Eight strictly correlated electrons in a power-law dot with a power-law core

In the continuous plane, eight electrons have a density ρ that is the sum of a part ∝ (1 + r²/4)⁻⁵, holding 3, and a part ∝ (1 + r²/36)⁻⁴, holding 5. Pairs at distance d repel with w = 1/d. V is the least mean repulsion of any plan, a joint distribution of the 8 positions with density ρ.

Bounds on V and on integrals are rounded outwards (lower ones down, upper ones up), and percentages come from the printed numbers unless stated otherwise. The tangent's constant term is rounded down.

For a closed-form bound, project each position stereographically to a unit vector X in three dimensions, with r = 1.4 on the equator. Then 1/d = cc′/|X − X′| for c² = 2.8/(1.96 + r²). By its tangent in |X − X′|² near 1.55², 1/|X − X′| is at least 0.6991 + 0.2685 X·X′. The pair sums are squares of Σc and ΣcX less self-terms, and a mean square is at least the squared mean. With ∫ρc ≥ 5.666, ∫ρc² ≤ 4.768 and |∫ρcX| ≥ 0.53, this gives V ≥ ½[0.6991(5.666² − 4.768) + 0.2685(0.53² − 4.768)] ≥ 8.95.

Upper bounds. The mean number N(r) within r is 1, 2, … at r = 0.592, 0.940, 1.34, 1.89, 2.63, 3.60, 5.06. Cut ρ into 1600 thin annuli of equal weight, deal them into 200 equally likely configurations, optimize each one's angles and rotate it at random. Placing electrons at N(r) = t, 1 + t, 2 + t, … for 0 < t < 1 gives V ≤ 9.5395, the zigzag t, 2 − t, 2 + t, 4 − t, 4 + t, … gives 9.4467, and annealing the deal gives 9.4337 (3 s).

Lower bounds. Suppose w ≥ g = u(r) + u(r′) + Σ_{l≤L} K_l(r, r′) cos lθ at all radii and mutual angles θ, where each kernel K_l is positive semidefinite. Summed over all pairs and self-pairs, its term is a sum of squared multipole moments, which average at least those of ρ (zero for l > 0). So V ≥ 7∫ρu + ½∬ρρK₀ − ½Σ∫ρK_l(r, r). A semidefinite program finds g in 18 radial splines, and interval arithmetic checks it everywhere, lowering it slightly where needed. Gaps to the best plan are relative to its repulsion:
L | unknowns | V ≥ | gap | time | g at r = r′ = 1.9
0 | 171 | 7.7215 | 18% | 6 s | 0.263
1 | 342 | 9.1530 | 3.0% | 11 s | 0.363 + 0.121 cos θ
2 | 513 | 9.4003 | 0.35% | 12 s | 0.412 + 0.189 cos θ + 0.040 cos 2θ
3 | 684 | 9.4245 | 0.098% | 14 s | 0.432 + 0.219 cos θ + 0.059 cos 2θ + 0.011 cos 3θ
4 | 855 | 9.4246 | 0.096% | 17 s | 0.431 + 0.219 cos θ + 0.059 cos 2θ + 0.011 cos 3θ
Terms of g under 0.0005 in size are left out.

So 9.4246 ≤ V ≤ 9.4337. What follows is uncertified. In the best plan, multipole fluctuations account for 2% of the unrounded gap (l = 0), 7% (l = 1), 3% (l = 2) and 9% (l = 3). The rest is any other l, w − g on the plan's pairs, and discretization.

The bound's derivative approximates the Kantorovich potential v = δV/δρ; a trap −v would balance the repulsion. The last three columns are averages over the best plan, for an electron at r and for the count within r:
r | N(r) | ρ | v − v(8.3) | r² × outward force | distance to nearest neighbour | count's variance
0.25 | 0.21 | 1.0 | 3.64 | 0.04 | 1.2 | 0.16
0.44 | 0.60 | 0.88 | 3.48 | 0.19 | 1.1 | 0.24
0.72 | 1.37 | 0.64 | 3.18 | 0.61 | 1.2 | 0.26
0.98 | 2.11 | 0.44 | 2.86 | 1.13 | 1.2 | 0.48
1.3 | 2.91 | 0.27 | 2.49 | 1.85 | 1.4 | 0.09
1.7 | 3.69 | 0.16 | 2.08 | 2.65 | 1.6 | 0.44
2.1 | 4.31 | 0.11 | 1.75 | 3.33 | 1.8 | 0.49
2.7 | 5.08 | 0.069 | 1.35 | 4.19 | 2.1 | 0.07
3.5 | 5.91 | 0.042 | 0.965 | 5.09 | 2.6 | 0.48
4.4 | 6.62 | 0.024 | 0.657 | 5.71 | 3.3 | 0.27
6.1 | 7.41 | 0.0078 | 0.281 | 6.33 | 4.7 | 0.24
8.3 | 7.80 | 0.0018 | 0 | 6.64 | 6.8 | 0.16

How closely the rounded series for g follow w at r = r′ = 1.9:
θ | w | L = 1 | L = 2 | L = 4
15° | 2.016 | 0.480 | 0.629 | 0.701
30° | 1.017 | 0.468 | 0.596 | 0.650
45° | 0.688 | 0.449 | 0.546 | 0.578
60° | 0.526 | 0.424 | 0.487 | 0.500
75° | 0.432 | 0.394 | 0.426 | 0.429
90° | 0.372 | 0.363 | 0.372 | 0.372
105° | 0.332 | 0.332 | 0.328 | 0.331
120° | 0.304 | 0.303 | 0.298 | 0.303
150° | 0.272 | 0.258 | 0.268 | 0.271
180° | 0.263 | 0.242 | 0.263 | 0.260

Each program's dual is a relaxed pair distribution. In any plan 8 + 2⟨Σ_{i<j} cos lθ⟩ is a mean square, but these distributions need to keep it nonnegative only for l ≤ L:
l | L = 1 | L = 2 | L = 4 | plan
1 | 0.1 | 0.4 | 0.4 | 0.4
2 | −38 | 1.5 | 0.8 | 1.0
3 | 24 | −22 | 5 | 7
4 | 40 | 31 | 19 | 30
5 | −11 | −5 | 7 | 2.6
6 | −8 | 20 | 11 | 5

Some of the plan's configurations, as radii and angles from the outermost, with their repulsion before rounding:
5.3 at 0°, 4.6 at 132°, 3.9 at 240°, 1.7 at 61°, 1.5 at 329°, 1.2 at 151°, 1.0 at 242°, 0.17 at 43°: repulsion 9.53
6.1 at 0°, 4.3 at 148°, 3.4 at 246°, 2.0 at 67°, 1.6 at 335°, 1.1 at 155°, 0.86 at 250°, 0.31 at 46°: repulsion 9.49
5.4 at 0°, 5.1 at 166°, 3.0 at 262°, 2.3 at 83°, 1.4 at 353°, 1.3 at 172°, 0.70 at 263°, 0.40 at 80°: repulsion 9.50
6.1 at 0°, 4.7 at 173°, 2.8 at 264°, 2.5 at 86°, 1.5 at 355°, 1.2 at 175°, 0.62 at 270°, 0.48 at 78°: repulsion 9.47
10 at 0°, 3.2 at 145°, 3.0 at 229°, 2.3 at 56°, 2.2 at 318°, 0.80 at 133°, 0.74 at 244°, 0.56 at 11°: repulsion 9.28